Consistent marginals for the spin-1 Heisenberg double comb with biquadratic exchange

Each cell n ∈ ℤ has spins aₙ, bₙ and cₙ of length 1 (ħ = 1), and

H = Σₙ [bₙ·bₙ₊₁ + 0.5 (aₙ·bₙ + bₙ·cₙ) − 2 (bₙ·bₙ₊₁)² − (aₙ·bₙ)² − (bₙ·cₙ)²].

Bound the ground-state energy per cell, e, by requiring a cluster's density matrix to look translation invariant.

Gaps and percentages come from the printed, rounded numbers.

On the consecutive sites a₁, b₁, c₁, a₂, b₂ (written a₁…b₂), sharing each term equally among its copies gives

K = b₁·b₂ + (1/4) (a₁·b₁ + a₂·b₂) + (1/2) b₁·c₁ − 2 (b₁·b₂)² − (1/2) [(a₁·b₁)² + (a₂·b₂)²] − (b₁·c₁)²,

whose translates add up to H. The lowest sectors of K begin at −13.807 for total spin 1 (15 multiplets), −13.316 for 2 (15) and −13.108 for 3 (10). So e ≥ −13.807 (bounds are verified and rounded outwards). Averaged over translations, the true state has the same reduced density matrix (marginal) on a₁b₁ and a₂b₂, and minimizing ⟨K⟩ under that condition raises the bound to −13.636. To see what matters, each row below requires one more operator to have the same mean on all its copies in the cluster. Each was picked for its gain and simplicity, from up to 13 tried at that step.

operator | copies' means in the previous optimal density matrix | e ≥ | part of the full gain so far
aₙ·bₙ | −0.52, −0.99 | −13.653 | 90%
(aₙ·bₙ)² | 1.94, 2.06 | −13.636 | 100%

The multipliers of these conditions add terms that cancel between translates. Rounded, they give the certificate

K′ = b₁·b₂ + 0.6 a₁·b₁ − 0.1 a₂·b₂ + 0.5 b₁·c₁ − 2 (b₁·b₂)² − 0.8 (a₁·b₁)² − 0.2 (a₂·b₂)² − (b₁·c₁)².

The lowest sectors of K′ begin at −13.637 for total spin 1, −13.547 for 2 and −13.598 for 3. So e ≥ −13.637. The last row's −13.636 uses the multipliers before rounding, in a separate certificate.

Matrix-product states of bond dimension χ give e ≤ −11.093 (χ = 2), −11.658 (χ = 4), −11.708 (χ = 8), −11.735 (χ = 16) and −11.743 (χ = 32). The best product state found has −10.000, so the correlation energy is about 1.743. The table's three lower bounds impose no condition, equal means for the terms of H, and equal marginals. The gap from the third to −11.743 is given relative to the correlation energy.

best cluster tried of each length | states | no condition | terms of H | marginals | gap | time
b₁…b₂ | 81 | −14.624 | −14.624 | −14.624 | 165% | 0.1 s
a₁…b₂ | 243 | −13.807 | −13.636 | −13.636 | 109% | 0.2 s
a₁…c₂ | 729 | −13.616 | −13.616 | −13.616 | 107% | 0.3 s
b₁…b₃ | 2187 | −12.894 | −12.145 | −12.087 | 20% | 0.6 s
a₁…b₃ | 6561 | −12.618 | −12.133 | −12.068 | 19% | 7 s

Hence −12.068 ≤ e ≤ −11.743. The lower bound comes from the marginals on a₁…b₃, by a separate certificate that is not printed. On a₁…b₃, operators outside H close 17% of the gap left at −12.133.

uncertified mean | optimum on 5 spins | on 8 | trial state
bₙ·bₙ₊₁ | −1.758 | −1.132 | −1.031
aₙ·bₙ | −0.725 | −1.135 | −1.177
bₙ·cₙ | −0.760 | −1.147 | −1.177
(bₙ·bₙ₊₁)² | 3.537 | 2.450 | 2.321
(aₙ·bₙ)² | 1.994 | 2.451 | 2.447
(bₙ·cₙ)² | 2.067 | 2.443 | 2.447

The optimum has entropy 1.90 bits on a₁…b₂ but 2.86 on a₁b₁, a drop that no translation-invariant state can have. On a₁…b₃ the drop is 2.8 bits.

With coefficient g on O = (aₙ·bₙ)² + (bₙ·cₙ)², equal marginals within a₁…b₃ and freshly optimized trial states with χ ≤ 16 give:

g | e ≥ | e ≤ | product state | gap | ⟨O⟩ at the optimum | in the trial state
−0.25 | −8.665 | −8.365 | −7.000 | 22% | 4.073 | 4.076
−0.5 | −9.729 | −9.420 | −8.000 | 22% | 4.422 | 4.362
−1 | −12.068 | −11.735 | −10.000 | 19% | 4.894 | 4.884
−1.5 | −14.598 | −14.285 | −12.000 | 14% | 5.214 | 5.295
−2 | −17.274 | −17.004 | −14.000 | 9.0% | 5.474 | 5.556